Three different atoms in a one-dimensional trap

Atoms A, B and C of masses 2, 1 and 6 move on a continuous line, each in a harmonic trap with ħ = ω = 1. Pairs repel by gδ(x − x′), with g(AB) = 2, g(AC) = 10 and g(BC) = 3. E is the third level of odd parity of the internal motion, without the centre of mass's ½.

Bounds are rounded outwards (lower ones down, upper ones up). Gaps come from the printed numbers.

In mass-scaled coordinates this is a plane oscillator, where a pair of reduced mass μ makes a δ line of strength γ = g√μ: 2√(2/3) = 1.6330 for AB, 10√(3/2) = 12.247 for AC and 3√(6/7) = 2.7775 for BC. Each ordering fills a wedge of angle φ, with cos²φ = (2/3) × (3/2)/2² = 1/4 (60.00°) for BAC, cos²φ = (2/3) × (6/7)/1² = 4/7 (40.89°) for ABC and cos²φ = (3/2) × (6/7)/6² = 1/28 (79.11°) for ACB. Free levels are 2, 2, 4, 4, 4, 4, 6, 6, …, and hard cores on all three pairs give 3 + 180°/79.11° in ACB, so 4 ≤ E ≤ 5.276.

Weinstein weakens each line by letting it act on only n Hermite modes. With G their free resolvent, each negative eigenvalue of 1/γ + G(ε) is a level lifted above ε. One mode for each line lifts this level by less than 0.01.

Rayleigh–Ritz with polynomials in each wedge's polar coordinates gives upper bounds. Gaps are relative to the shift from 4, about 0.465.
n | trial functions | lower | upper | gap | time
1 | hard cores | 4.00 | 5.28 | 275% | 0.11 s
2 | 18 | 4.46 | 4.71 | 54% | 0.13 s
4 | 60 | 4.46463 | 4.46483 | 0.043% | 0.16 s
8 | 126 | 4.4646787 | 4.4646858 | 0.0015% | 0.25 s
16 | 270 | 4.4646844 | 4.4646855 | 0.00024% | 0.55 s
32 | 432 | 4.46468528 | 4.46468547 | 4.1×10⁻⁵% | 1.3 s
So 4.46468528 ≤ E ≤ 4.46468547. Eight modes give 4.344 without AB (whose trial ⟨V⟩ is 0.101), 4.123 without AC (whose trial ⟨V⟩ is 0.004) and 4.000 without BC (whose trial ⟨V⟩ is 0.260).

The same methods enclose the other low levels of this symmetry.
level | free | bounds (lower at n = 8) | all cores hard
lowest | 2 | [2.992253, 2.992275] | 1 + 180°/79.11° ≈ 3.275 in ACB
second | 2 | [3.358368, 3.358439] | 1 + 180°/60.00° ≈ 4.000 in BAC
fourth | 4 | [4.947639, 4.947712] | 1 + 180°/40.89° ≈ 5.402 in ABC
fifth | 4 | [5.28159, 5.28175] | 1 + 360°/79.11° ≈ 5.551 in ACB
sixth | 4 | [5.29474, 5.29489] | 3 + 180°/60.00° ≈ 6.000 in BAC

Scaling all couplings:
g(AB), g(AC), g(BC) | lower at n = 16 | upper
0.2, 1, 0.3 | 4.0572462 | 4.0572463
1, 5, 1.5 | 4.2600509 | 4.2600513
4, 20, 6 | 4.7500146 | 4.7500162
20, 100, 30 | 5.232010 | 5.232026